Twelve s and d bosons between the U(5), O(6) and SU(3) limits: the lowest L = 0 level

In the interacting boson model of a nucleus, twelve bosons occupy one s and five d states. With n_d the number of d bosons, d̃_m = (−1)^m d_(−m) and T_k = [d† × d̃] coupled to rank k,
H = 25 n_d − Q·Q, Q = d†s + s†d̃ − 0.2 (√7/2) T₂,
in units of the quadrupole strength. Bound E, the lowest energy with angular momentum L = 0.

After allowing for any numerical error, bounds are rounded outwards (lower ones down, upper ones up), and gaps come from the printed numbers. In the pair matrices, diagonal elements are rounded down, and the others away from zero.

Q = 0.8 Q′ + 0.2 Q″ mixes generators of O(6) and SU(3), so Q·Q = 0.8 Q′·Q′ + 0.2 Q″·Q″ − 0.28 T₂·T₂. In the labels σ of O(6) and τ of O(5), Q′·Q′ = σ(σ + 4) − τ(τ + 3), while Q″·Q″ = C/2 − 3L(L + 1)/8 with the SU(3) Casimir C = λ² + μ² + λμ + 3λ + 3μ, and T₂·T₂ = [4n_d(n_d + 5) − 4τ(τ + 3) + L(L + 1)]/14. So at L = 0, H = f − 0.8 σ(σ + 4) − 0.1 C, with f = 25.4 n_d + 0.08 n_d² + 0.72 τ(τ + 3), and E is at least the sum of the parts' minima. This L allows τ = 0, 3, 6, 9, 12 with n_d = τ, τ + 2, …, and f is least at n_d = 0, τ = 0. With σ ≤ 12 and C ≤ 24·27 (at λ = 24, μ = 0), E ≥ 0 − 153.6 − 64.8 ≥ −218.40. The first two parts both conserve τ, and together are tridiagonal in n_d, since σ(σ + 4) = 12·16 − P†P with P = d̃·d̃ − s². At τ = 0 the diagonal is (−48, −22.48, 16.48, 68.88, 134.72, 214, 306.72) and the off-diagonal −0.8·(√1320, √2520, √3024, √2640, √1560, √360), with no eigenvalue below −74.87. Next, τ = 3 has none below −25.26, τ = 6 none below 55.39 and τ = 9 none below 162.03, nor does the remaining τ. So E ≥ −74.87 − 64.8 ≥ −139.67.

H is also a sum over 66 pairs, once one-body terms are shared among 11 partners. On the pair states (s², d²) of spin 0, (sd, d²) of spin 2 and d² of spin 4, the pair Hamiltonian, rounded so that its lowest eigenvalues can only fall, is [−0.9091, −4.4722; −4.4722, 4.2109], [−0.2791, 0.7484; 0.7484, 4.3809] and 4.3109, with lowest eigenvalues ≥ −3.5022, −0.3964 and 4.3109. So E ≥ 66·(−3.5022) ≥ −231.15. Fixing ⟨L·L⟩ = 0 gives −151.46. That optimum is no state, since its unrounded moments give ⟨|d†s − s†d̃|²⟩ ≈ −99 and ⟨T₃·T₃⟩ ≈ −10.

Squares of one-body operators can't be negative, so they can be subtracted from H first, as can any multiple of L·L, which vanishes in this sector. The best choice, rounded, is O₁†·O₁ + 2.666 T₃·T₃ + 0.5107 L·L, with O₁ = −0.349 d†s + 0.665 s†d̃ + 0.195 (√7/2) T₂. The pair matrices become [−1.0199, −3.4343; −3.4343, 16.3427], [−1.5627, 0.6331; 0.6331, 1.8797] and −1.6742, with lowest eigenvalues ≥ −1.6746, −1.6755 and −1.6742. So E ≥ 66·(−1.6755) ≥ −110.59. Unrounded, the bound is −110.53. Reoptimized, it falls to −120.63 without the squares of rank 2 and −113.03 without T₃·T₃, while any other one kind can be left out to these digits.

The lowest L = 0 states of the three symmetry limits, and diagonalization (358 states), give upper bounds. The relaxations' moments are uncertified.
source | bound on E | ⟨n_d⟩ | ⟨n_d²⟩ | ⟨Q·Q⟩
U(5) vibrator | ≤ −59.99 | 0 | 0 | 60.00
O(6) γ-soft rotor | ≤ −66.16 | 5.08 | 29.19 | 193.09
SU(3) rotor | ≤ 5.35 | 7.65 | 61.46 | 185.96
diagonalization | ≤ −106.89 | 2.15 | 7.48 | 160.66
with squares (30 ms) | ≥ −110.53 | 2.33 | 8.89 | 168.76
pairs and L·L (60 ms) | ≥ −151.46 | 2.09 | 25.11 | 203.78
So −110.53 ≤ E ≤ −106.89, with the lower bound from the unrounded squares, which aren't printed. Relative to the quadrupole energy 160.66, the gaps are 69% for the separate Casimirs, 20% for the tridiagonal bound, 28% for pairs with ⟨L·L⟩ fixed and 2.3% with squares.

Two lower bounds and the upper bound, for even L up to 8:
L | tridiagonal | with squares | E ≤
0 | −139.67 | −110.53 | −106.89
2 | −126.58 | −107.43 | −96.62
4 | −108.56 | −99.72 | −81.07
6 | −86.07 | −85.77 | −60.88
8 | −59.45 | −66.28 | −36.50
E(2) − E(0) lies between −0.54 and 13.91, so these bounds don't order the two.